Effective mass along ∇x from the ground state's density, in a tetragonal lattice with space group P4₂bc

In the infinite continuum, H = −∇² + (∇²√ρ)/√ρ has ground state √ρ, where

ρ = 1 + 0.15 C₁ + 0.25 C₂ − 0.15 C₃
C₁ = sin 2z
C₂ = cos 2x cos z − cos 2y cos z
C₃ = sin 2x sin y − sin x sin 2y

The coordinates are the phases of the reciprocal basis vectors, in which ∇² = ∂x² + ∂y² + 0.75∂z². For small k along ∇x the lowest band is φ|k|². Bound φ = m/m*, which is also a mean-field condensate's superfluid fraction at this density.

Bounds are rounded outwards (lower ones down, upper ones up). Percentages come from the printed numbers.

For periodic u, the state √ρ exp(iκ(x + u)) has energy κ²J, where J = ⟨ρ|∇(x + u)|²⟩ is a mean over the cell. The best u is exact to order κ², so φ = min J. Subdividing the cell proves 0.38 ≤ ρ ≤ 1.62, so φ ≥ 0.38. By Cauchy–Schwarz, any conserved current also gives a lower bound. A uniform one gives φ ≥ 1/⟨1/ρ⟩ ≥ 0.93, and straight streamlines (Leggett) the mean of each line's harmonic mean, φ ≥ 0.97. At fixed x, ρ averages to 1, so no u(x) improves on φ ≤ 1.

Any u has a residual r = ∇·ρ∇(x + u), and correcting it would lower J by exactly ⟨r (−∇·ρ∇)⁻¹ r⟩. Replacing ρ there by its extremes puts the minimum between J − R/0.38 and J − R/1.62, where R = ⟨r (−∇²)⁻¹ r⟩. These 25 waves are needed, with −∇²f = tf:

wave | t | mean square
f₁ = sin 2x cos z | 4.75 | 1/4
f₂ = cos 2x sin y | 5 | 1/4
f₃ = cos x sin 2y | 5 | 1/4
f₄ = sin y cos z | 1.75 | 1/4
f₅ = sin x cos y | 2 | 1/4
f₆ = sin 2x | 4 | 1/2
f₇ = sin 2x sin z | 4.75 | 1/4
f₈ = cos 2x sin y cos z | 5.75 | 1/8
f₉ = cos x sin 2y cos z | 5.75 | 1/8
f₁₀ = sin 2x cos 2y | 8 | 1/4
f₁₁ = cos 2x sin y sin 2z | 8 | 1/8
f₁₂ = cos x sin 2y sin 2z | 8 | 1/8
f₁₃ = sin 3x cos y | 10 | 1/4
f₁₄ = sin x cos 3y | 10 | 1/4
f₁₅ = sin 2x sin 3z | 10.75 | 1/4
f₁₆ = sin 2x cos 2y cos 2z | 11 | 1/8
f₁₇ = cos 3x sin 2y cos z | 13.75 | 1/8
f₁₈ = cos 2x sin 3y cos z | 13.75 | 1/8
f₁₉ = sin 4x | 16 | 1/2
f₂₀ = cos 4x sin y cos z | 17.75 | 1/8
f₂₁ = cos x sin 4y cos z | 17.75 | 1/8
f₂₂ = sin 3x cos 3y | 18 | 1/4
f₂₃ = sin 4x cos 2z | 19 | 1/4
f₂₄ = sin 4x cos 2y | 20 | 1/4
f₂₅ = sin 2x cos 4y | 20 | 1/4

∇x·∇C₁ = 0, ∇x·∇C₂ = −2 f₁ and ∇x·∇C₃ = 2 f₂ − f₃. So u = 0 has r = −0.5 f₁ − 0.3 f₂ + 0.15 f₃ and R = 0.5²×(1/4)/4.75 + 0.3²×(1/4)/5 + 0.15²×(1/4)/5 ≈ 0.01878, giving 0.950 ≤ φ ≤ 0.989, which gains nothing from below. Next vary u in f₁, f₂ and f₃.

−∇·(C₁∇f₁) = (13/8) f₇ + (25/8) f₁₅
−∇·(C₂∇f₁) = −2 f₁₀ − (11/4) f₁₆ + 2 f₁₉ + (19/8) f₂₃
−∇·(C₃∇f₁) = (3/8) f₄ − (11/8) f₉ + (27/8) f₁₇ − (35/8) f₂₀
−∇·(C₁∇f₂) = 5 f₁₁
−∇·(C₂∇f₂) = (1/2) f₄ + (3/2) f₈ − (7/2) f₁₈ + (9/2) f₂₀
−∇·(C₃∇f₂) = (1/4) f₅ − (5/4) f₁₃ − (5/4) f₁₄ + 2 f₁₉ + (9/4) f₂₂ − (5/2) f₂₄
−∇·(C₁∇f₃) = 5 f₁₂
−∇·(C₂∇f₃) = (3/2) f₉ + (7/2) f₁₇ − (9/2) f₂₁
−∇·(C₃∇f₃) = (1/4) f₅ − (1/2) f₆ + (5/4) f₁₃ − (5/4) f₁₄ − (9/4) f₂₂ + (5/2) f₂₅

With coefficients c₁, c₂ and c₃, J = 1 + 0.25 c₁ + 0.15 c₂ − 0.075 c₃ + 1.1875 c₁² + 1.25 c₂² + 1.25 c₃². Near its minimum, u = −0.11 f₁ − 0.06 f₂ + 0.03 f₃ has J ≈ 0.98124 and
r = 0.0225 f₁ + 0.0013125 f₄ − 0.001125 f₅ − 0.00225 f₆ + 0.0268125 f₇ + 0.0225 f₈ + 0.0114375 f₉ − 0.055 f₁₀ + 0.045 f₁₁ − 0.0225 f₁₂ + 0.016875 f₁₃ + 0.005625 f₁₄ + 0.0515625 f₁₅ − 0.075625 f₁₆ − 0.0819375 f₁₇ − 0.0525 f₁₈ + 0.037 f₁₉ + 0.1396875 f₂₀ + 0.03375 f₂₁ − 0.030375 f₂₂ + 0.0653125 f₂₃ + 0.0225 f₂₄ + 0.01125 f₂₅.
Then R ≈ 0.000699 (its largest parts being 20% from f₂₀, 14% from f₁₀ and 9.3% from f₁₆), so 0.9794 ≤ φ ≤ 0.9809. The best u has the symmetry of ∇x·∇ρ, and all such waves up to a cutoff give:

symmetrized waves in u | J ≤ | φ ≥ | φ ≤ | width/(1 − φ) | time
15 with t ≤ 5 | 0.9812 | 0.9796 | 0.9809 | 6.7% | 1 ms
33 with t ≤ 9 | 0.98104 | 0.97980 | 0.98076 | 4.9% | 4 ms
76 with t ≤ 16 | 0.98079 | 0.98015 | 0.98064 | 2.5% | 2 ms
168 with t ≤ 26.75 | 0.980527 | 0.980492 | 0.980519 | 0.14% | 10 ms
374 with t ≤ 45.75 | 0.9805120 | 0.9805099 | 0.9805115 | 0.0082% | 20 ms

So 1.0198758 ≤ m*/m ≤ 1.0198776. Second order in ρ − 1 gives 1 − 0.01878, which is provably too high, by about 3.6% of 1 − φ. Along ∇z, φ lies in [0.9833, 0.9834], so that direction is lighter.

Changing the modulation gives:

ρ | second order | certified φ
1 + 0.075 C₁ + 0.125 C₂ − 0.075 C₃ | 0.9953 | [0.9952, 0.9953]
1 + 0.25 C₂ − 0.15 C₃ | 0.9812 | [0.9806, 0.9807]
1 + 0.15 C₁ − 0.15 C₃ | 0.9944 | [0.9942, 0.9943]
1 + 0.15 C₁ + 0.25 C₂ | 0.9868 | [0.9864, 0.9865]